Second-order bounds on the number of promoted electrons in nitryl fluoride

Nitryl fluoride, O₂NF, is planar (yz), with N–F in that order along the twofold axis z. It has N–O = 1.18 Å, N–F = 1.46 Å and ∠ONF = 112°. Ĥ is the Coulomb Hamiltonian of 24 electrons (8 more are frozen) in 14 orbitals: 4a₁² 5a₁² 2b₂² 6a₁² 7a₁² 1b₁² 3b₂² 4b₂² 2b₁² 8a₁² 5b₂² 1a₂² of Hartree–Fock (RHF) in cc-pVDZ, and the lowest 2 of the 4 virtual combinations closest to the STO-3G space. Its rounded integrals define a finite-basis problem, not the continuum one. Energies are in Eh, with totals counted from E(RHF) = −303.430 Eh. The Fock levels are 4a₁ −1.760 (39% on N), 5a₁ −1.607 (65% on F), 2b₂ −1.531 (64% on O), 6a₁ −0.972 (51% on O), 7a₁ −0.859 (58% on O), 1b₁ −0.837 (49% on N), 3b₂ −0.820 (76% on O), 4b₂ −0.709 (84% on F), 2b₁ −0.682 (81% on F), 8a₁ −0.581 (66% on O), 5b₂ −0.567 (93% on O), 1a₂ −0.534 (100% on O), 3b₁ 0.101 (51% on O) and 9a₁ 0.209 (47% on N). Percentages are uncertified weights of orbitals on sets of like atoms and, below, of vectors in excitations i → a of the RHF determinant (only the largest are listed).

ψ is the lowest of 861 ¹A₁ states (in C₂v), and A is the number of promoted electrons, the total occupation of the orbitals that RHF leaves empty. Operators are projected on these states. Enclose ⟨A⟩ in ψ with a width quadratic in the error of the trial states φ: the normalized Møller–Plesset wavefunctions through a given order. A sharp floor under the second level may be used. Bounds are rounded outwards. Widths are taken from the printed bounds; other table entries, intermediate steps and diagnostics use unrounded values.

As exceptions, shares of the width and ratios quoted in the text come from the printed numbers. The bound s on the sine of φ's angle to ψ is rounded up.

The one-electron matrix of A has the rounded eigenvalues 0 (×12), 1 (×2). Filling the unrounded ones from either end with 12 pairs gives A₋ = 0 ≤ A ≤ A₊ = 4. The second ¹A₁ level (58% 2b₁ → 3b₁), rounded down, is β = 0.228. A verified Cholesky factorization of Ĥ − β plus a rank-one term proves that only ψ lies below it (this step needs the whole matrix, and is not timed below). Let E and a be the means in φ, r = (Ĥ − E)φ, σ = ‖r‖ and f = (A − a)φ. By Temple and Eckart, the sine of φ's angle to ψ is at most s = σ/√(σ² + (β − E)²).

For x ⊥ φ, subtracting [Ĥ, |x⟩⟨φ| − |φ⟩⟨x|] from A leaves ⟨A⟩ unchanged since ψ is an eigenstate (the hypervirial theorem). In φ, the mean becomes a′ = a − 2⟨r, x⟩ and the spread ρ = ‖f − Kx‖, where K is Ĥ − E projected off φ. Splitting ψ along and across φ then puts ⟨A⟩ between a′ ∓ 2sρ + s²(A∓ − a′ ∓ 2σ‖x‖), and solving Kx ≈ f removes the term linear in s.

Order 6 has E = −0.1121 and σ = 0.01043, so s = 0.01043/√(0.01043² + 0.3401²) ≈ 0.0307. It has a = 0.18905, ‖f‖ = 0.6000 and ⟨r, f⟩ = −0.000672. On f, K has mean 1.1832 and root mean square 1.2885, so the best multiple is x = (1.1832/1.2885²) f = 0.713 f, with ρ = 0.6000×√(1 − (1.1832/1.2885)²) ≈ 0.238. With x minimizing ρ among m vectors f, Kf, …:
m | ms | ρ | ‖x‖ | a′ | 2sρ | lower | upper
0 | – | 0.600 | 0 | 0.18905 | 0.0368 | 0.152 | 0.230
1 | 1 | 0.238 | 0.428 | 0.19001 | 0.0146 | 0.175 | 0.209
2 | 5 | 0.119 | 0.550 | 0.19037 | 0.00727 | 0.182 | 0.202
4 | 8 | 0.0425 | 0.624 | 0.19066 | 0.00260 | 0.1878 | 0.1969
8 | 12 | 0.00536 | 0.647 | 0.19072 | 0.000329 | 0.1902 | 0.1947
16 | 17 | 0.000117 | 0.648 | 0.19074 | 7.18×10⁻⁶ | 0.1905 | 0.1944

At m = 16 the bounds are 0.19074 − 7.18×10⁻⁶ − 0.000940×(0.191 + 0.014) and 0.19074 + 7.18×10⁻⁶ + 0.000940×(3.809 + 0.014). The two terms in ρ are then 0.37% of the width, against 94% at m = 0. The last x is 35% 1a₂² → 3b₁², 8.7% 8a₁² → 9a₁² and 8.0% RHF, and its largest contributions to a′ − a are 0.00071 (2b₁ 8a₁ → 3b₁ 9a₁), 0.00060 (5b₂ 1a₂ → 3b₁ 9a₁) and 0.00042 (8a₁² → 9a₁²).

Diagonalization gives 0.19079, from which these errors are counted. Each row uses the first m within 15% of its best width, and the last column divides its width by 0.191, the distance from RHF's 0 to the uncertified true 0.191 (A₋ or A₊ marks a bound no better than that):
φ | dimension | σ | s | error of a | of the last a′ | width at m = 0 | m used | lower | upper | relative width
RHF | 1 | 0.392 | 0.865 | −0.19 | −0.19 | 3.0 | 0 | A₋ | 3.0 | 16
order 1 | 94 | 0.160 | 0.445 | −0.097 | −0.032 | 1.3 | 4 | 0.06 | 0.98 | 4.8
order 2 | 861 | 0.0795 | 0.230 | −0.050 | −0.0075 | 0.59 | 8 | 0.16 | 0.40 | 1.3
order 3 | 861 | 0.0452 | 0.133 | −0.020 | −0.0020 | 0.38 | 8 | 0.183 | 0.258 | 0.39
order 4 | 861 | 0.0263 | 0.0772 | −0.0095 | −0.00053 | 0.22 | 8 | 0.188 | 0.214 | 0.14
order 6 | 861 | 0.0104 | 0.0307 | −0.0017 | −5.1×10⁻⁵ | 0.078 | 16 | 0.1905 | 0.1944 | 0.020
order 8 | 861 | 0.00475 | 0.0140 | −0.00036 | −7.3×10⁻⁶ | 0.035 | 16 | 0.19074 | 0.19153 | 0.0041

For RHF the commutator gains less than 15%. From order 1 to order 8, s falls 32-fold, the plain width 37-fold and the corrected one 1200-fold. Every other configuration has A ≥ 1, so the RHF determinant has a weight of at least 0.80847 in ψ. The largest changes of occupation from RHF are 1b₁ −0.022, 8a₁ −0.039, 1a₂ −0.071, 3b₁ +0.107 and 9a₁ +0.084 (uncertified).

Changing N–F from 1.46 Å, with new orbitals, order 8 gives:
N–F | RHF | range | s | m | ρ | a′ | lower | upper
1.30 Å | 0 | [0, 4] | 0.0032 | 16 | 8.2×10⁻⁵ | 0.142535 | 0.142533 | 0.142573
1.70 Å | 0 | [0, 4] | 0.14 | 8 | 0.0099 | 0.272 | 0.262 | 0.346
2.00 Å | 0 | [0, 4] | 0.75 | 4 | 0.17 | 0.4 | A₋ | 3.0
2.30 Å | 0 | [0, 4] | 0.98 | 0 | 0.94 | 0.5 | A₋ | A₊

So ⟨A⟩ rises at each step up to 1.70 Å.